Contact forces on a line: energy bounds for ABCD with masses 3 : 3 : 2 : 2

Particles on a continuous line, at zero total momentum, have H = Σpᵢ²/2mᵢ − Σgᵢⱼ δ(xᵢ − xⱼ), with ħ = 1, masses m_A = 3, m_B = 3, m_C = 2 and m_D = 2, and couplings g_AB = 2, g_AC = 0, g_AD = 2, g_BC = 1, g_BD = 2 and g_CD = 0. Bound the bottom E of the spectrum of ABCD, and test its stability.

Bounds given as decimals are rounded outwards (lower ones down, upper ones up), and decimal values of ε down. Percentages come from the printed numbers.

Pairs. If the kinetic energy is shared out as Σaᵢⱼpᵢⱼ², with pᵢⱼ conjugate to xᵢ − xⱼ, each attractive pair contributes at least −g²/4a. With μ the reduced mass, the naive a = 1/(6μ) drops the pairs' overall motion, and Hall and Post's a = (mᵢ + mⱼ)/(2μΣm) does not. Their optimized version also mixes spectators' momenta into each pᵢⱼ (particles are numbered alphabetically). Percentages are gaps to the best upper bound, relative to its size.
The attractive pairs AB, AD, BC and BD get a = (1/9, 5/36, 5/36, 5/36) and E ≥ −9 − 36/5 − 9/5 − 36/5 = −126/5 (127%), or a = (1/5, 5/24, 5/24, 5/24) and E ≥ −5 − 24/5 − 6/5 − 24/5 = −79/5 (43%). With p₁₂ = (p₁ − p₂)/2 − (1/18)p₃, p₁₄ = (p₁ − p₄)/2 + (11/130)p₂ + (6/65)p₃, p₂₃ = (p₂ − p₃)/2 + (23/52)p₁ + (369/832)p₄ and p₂₄ = (p₂ − p₄)/2 + (11/130)p₁ + (9/65)p₃, the shares can be a = (0.2406, 0.2660, 0.3330, 0.2644), rounded down, and E ≥ −12.45 (12%).

Orderings. Cut space into the orderings of the particles, and split each contact's g into shares y and y′ for the two orderings that meet there. In one ordering, give the particles numbers u that step up by y from left to right. Completing the squares |∂ᵢΨ + 2mᵢuᵢΨ|², with Σmu shifted to 0, absorbs those shares and leaves the energy ε = −2[Σmu² − (Σmu)²/Σm], so E ≥ min ε. One choice is y = g/2. Another is Barta's, 2mᵢuᵢ = −∂ᵢ ln ψ for ψ = exp(−Σκᵢⱼ|xᵢ − xⱼ|) with κ = μg, and then ε is ψ's local energy. Mirror images are counted together.
Here κ = 3 (AB), 0 (AC), 12/5 (AD), 6/5 (BC), 12/5 (BD) and 0 (CD).
ordering | ε for y = g/2 | 2mu from ψ | its ε
ABCD | −39/5 | −27/5, −3/5, 6/5, 24/5 | −276/25
ABDC | −69/5 | −27/5, −3/5, 24/5, 6/5 | −276/25
ACBD | −129/20 | −27/5, −6/5, 9/5, 24/5 | −288/25
ACDB | −21/5 | −27/5, −6/5, 0, 33/5 | −312/25
ADBC | −96/5 | −27/5, 0, 21/5, 6/5 | −204/25
ADCB | −141/20 | −27/5, 0, −6/5, 33/5 | −312/25
BACD | −21/5 | −33/5, 3/5, 6/5, 24/5 | −336/25
BADC | −69/5 | −33/5, 3/5, 24/5, 6/5 | −336/25
BCAD | −109/20 | −33/5, 6/5, 3/5, 24/5 | −336/25
BDAC | −76/5 | −33/5, 0, 27/5, 6/5 | −312/25
CABD | −61/5 | −6/5, −27/5, 9/5, 24/5 | −288/25
CBAD | −79/5 | −6/5, −21/5, 3/5, 24/5 | −228/25
Halving is limited by ADBC, where u = (0, 1, 2, 5/2) and E ≥ −2[53/2 − 13²/10] = −96/5 (73%). Barta's choice is limited by BACD, and gives E ≥ −336/25 (21%).

Best shares. Maximizing min ε, with y + y′ ≥ g at each contact, is a convex problem, whose solution is rounded here. The last column compares its multipliers with the orderings' probabilities in the best one-term trial state, each rounded so that they add up to 1.
ordering | y | ε | probability
ABCD | 0.92, 0.404, 0.764 | −11.16 | 0.040 / 0.040
ABDC | 0.981, 1.108, −0.764 | −11.16 | 0.131 / 0.133
ACBD | 0.492, 0.596, 0.983 | −11.15 | 0.038 / 0.037
ACDB | 0.53, 0.337, 1.017 | −11.17 | 0.030 / 0.029
ADBC | 0.926, 0.892, −0.284 | −11.15 | 0.115 / 0.133
ADCB | 0.95, −0.337, 1.284 | −11.16 | 0.037 / 0.031
BACD | 1.08, 0.224, 0.784 | −11.15 | 0.039 / 0.037
BADC | 1.019, 1.073, −0.784 | −11.15 | 0.130 / 0.120
BCAD | 1.274, −0.224, 1.05 | −11.16 | 0.045 / 0.037
BDAC | 0.955, 0.927, −0.53 | −11.16 | 0.115 / 0.109
CABD | −0.492, 1.04, 1.045 | −11.16 | 0.141 / 0.140
CBAD | −0.274, 0.96, 1.074 | −11.15 | 0.139 / 0.154
So E ≥ −11.17, and with six decimals in y, E ≥ −11.152 (0.60%, 0.09 s).

Upper bounds. The state exp(−Σ c × gap between neighbours) is continuous if each rate c depends only on the two groups that the gap separates, and an ordering then has weight Π1/c, as does its mirror image.
Barta's ψ has c = 27/5 (A|BCD), 33/5 (B|ACD), 6/5 (C|ABD), 24/5 (D|ABC), 6 (AB|CD), 33/5 (AC|BD) and 27/5 (AD|BC), and the weighted mean of its ε gives E ≤ −714/65. Rates (5.7, 6.3, 1.5, 4.9, 5.9, 6.5, 5.9) give −11.076, and a sum of six such terms gives −11.086 (1.4 s).

Result. The same method bounds the fragments, whose energies are the break-up thresholds. For the whole cluster, −11.152 ≤ E ≤ −11.086. The thresholds obey E(ABD) ≥ −10.390, E(ABC) ≥ −3.717, E(BCD) ≥ −3.087 and E(BC) + E(AD) ≥ −3.000, and the rest are no lower than the last, so ABCD is stable by at least 0.69.